Finite-size gap criteria for a qubit chain with a matrix-product ground state

On an infinite chain with the states |0⟩, |1⟩, Ω has amplitudes ⋯A(s₁)A(s₂)⋯, where
A(0) = [[1,−1], [1,1]]
A(1) = [[0,0], [1,−1]]
In H = Σhᵢ, each h projects 3 adjacent sites on the kernel of their density matrix in Ω. Bound the bulk gap Δ.

All bounds are rounded outwards (lower ones down, upper ones up). The percentage width comes from the printed bounds, as does the percentage after “at least”, which is rounded down.

The entries of A(s₁)A(s₂)A(s₃) give the 3-site states that occur in Ω:
(1,1): −2|000⟩ − 2|001⟩ + |011⟩
(1,2): −2|000⟩ + 2|001⟩ + 2|010⟩ − |011⟩
(2,1): 2|000⟩ − |011⟩ − 2|100⟩ − 2|101⟩ + |111⟩
(2,2): −2|000⟩ − 2|010⟩ + |011⟩ − 2|100⟩ + 2|101⟩ + 2|110⟩ − |111⟩
They span 4 of 8 dimensions. Products of length 2 span all 2×2 matrices and 3 sites have exactly 4 zero-energy states. So on any longer stretch those differ only by their end indices, and Ω is the infinite chain's only one. The range of h is the orthogonal complement, spanned by these vectors:
|101⟩ + 2|111⟩
|001⟩ + 2|011⟩ − |101⟩
|100⟩ − |101⟩ + 2|110⟩
|000⟩ − |001⟩ + 2|010⟩ − |100⟩ + 2|101⟩

H² is H plus anticommutators, and only those of overlapping terms can be negative. Projectors obey {h₁,h₂} ≥ −c(h₁ + h₂), where c² is the largest eigenvalue x < 1 of h₁h₂. Its distinct blocks with such an x above 0:
On the 16 states connected to |0000⟩ h₁ and h₂ have ranks 8 and 8; x = 0.404
So c ≤ 0.636, and likewise 0.353 at distance 2: H² ≥ (1 − 2Σc)H has coefficient −0.978 and fails.

Finite-size criteria. Let εₘ be the least nonzero level of m consecutive terms. Here ε₈ ≥ 0.1773, so for weights wⱼ the translates of (Σwⱼhⱼ)² sum to at least ε₈(Σwⱼ)²H/8, by Cauchy–Schwarz. That sum counts the products of terms n apart with weight qₙ = Σwⱼwⱼ₊ₙ. Compared with q₂H², it lacks only products of commuting terms, which are ≥ 0, and h² = h and {h,h′} ≤ h² + h′² bound its excess.
Knabe's flat weights: w = (1, 1, 1, 1, 1, 1, 1, 1), q = (8, 7, 6, 5, 4, 3, 2, 1), so 6H² + 4H ≥ (8²/8)·0.1773H, which is empty unless ε₈ > 1/2.
Gosset and Mozgunov's j(m + 1 − j): w = (4, 7, 9, 10, 10, 9, 7, 4), q = (492, 462, 392, 301, 206, 121, 56, 16), so 392H² + 240H ≥ (60²/8)·0.1773H, which is empty unless ε₈ > 8/15.

The transfer map E(X) = ΣA(s)XA(s)ᵀ is [[1,−1,−1,1], [1,1,−1,−1], [1,−1,1,−1], [2,0,0,2]] on X₁₁,X₁₂,X₂₁,X₂₂. From (x − 2)(x³ − 3x² + 2x − 8) = 0 its top eigenvalue is λ = 3.166, with left eigenvector L = [[1,−0.3158], [−0.3158,1.399]] and right R = [[1,−0.2258], [−0.2258,1.715]]. The next in modulus is 2, so the correlation length is 2.18.

One site has density matrix [[0.605,−0.178], [−0.178,0.395]]. A single mode Σₓe^(ikx)(Oₓ − ⟨O⟩)Ω is orthogonal to Ω, so Δ is at most its energy f/S, where f and S are the Fourier sums over all x of ⟨O₀†HOₓ⟩ and of the connected Cₓ = ⟨O₀†Oₓ⟩. Cₓ and S come from unrounded values. Leaving out each O that repeats a bound:
O | ⟨O⟩ | C₀, C₁, C₂ | f | k | S | Δ ≤
|0⟩⟨0| | 0.605 | 0.239, −0.0313, 0.0410 | 0.357 − 0.182 cos k + 0.122 cos 2k | 0 | 0.251 | 1.19
|0⟩⟨1| | −0.178 | 0.363, 0.156, 0.0354 | 0.165 | 0 | 1.02 | 0.162
|1⟩⟨0| | −0.178 | 0.573, 0.156, 0.0354 | 0.966 + 0.347 cos k − 0.0525 cos 2k | 0 | 1.23 | 1.03
Optimizing a plane wave of one tensor B that replaces the A's on 1, 2, 3, 4, 5, 6 sites (4, 8, 16, 32, 64, 128 parameters, 0.09 s) gives Δ ≤ 0.1366, 0.1353, 0.1337, 0.13344, 0.13341, 0.13340 at k = 0.

The lower bounds from each length follow, but no length makes a finite-size criterion positive. A semidefinite program also finds a γ for which H² − γH splits into positive m-term pieces and positive distant products, so Δ ≥ γ.
m | largest matrix | εₘ ≥ | unknowns in the program | γ | seconds
3 | 32 | 0.2495 | 78 | 0.0417 | 0.02
4 | 64 | 0.2115 | 406 | 0.116 | 0.1
5 | 128 | 0.2018 | 1830 | 0.1297 | 2
6 | 256 | 0.1989 | 7750 | 0.13246 | 79
7 | 512 | 0.1881 | – | not run | 0.2
8 | 1024 | 0.1773 | – | not run | 1

So 0.13246 ≤ Δ ≤ 0.13340, a width of 0.70% of the upper bound. The level ε₈ exceeds Δ by at least 32%.

Multiplying A(0) by t and rebuilding h gives these brackets, from γ on 5 terms and B on 5 sites:
t | correlation length | Δ
1/3 | 0.553 | 0.824 to 0.825
1/2 | 0.821 | 0.590 to 0.591
1 | 2.18 | 0.129 to 0.134
2 | 8.05 | 0 to 0.00453
3 | 18.0 | 0 to 0.000309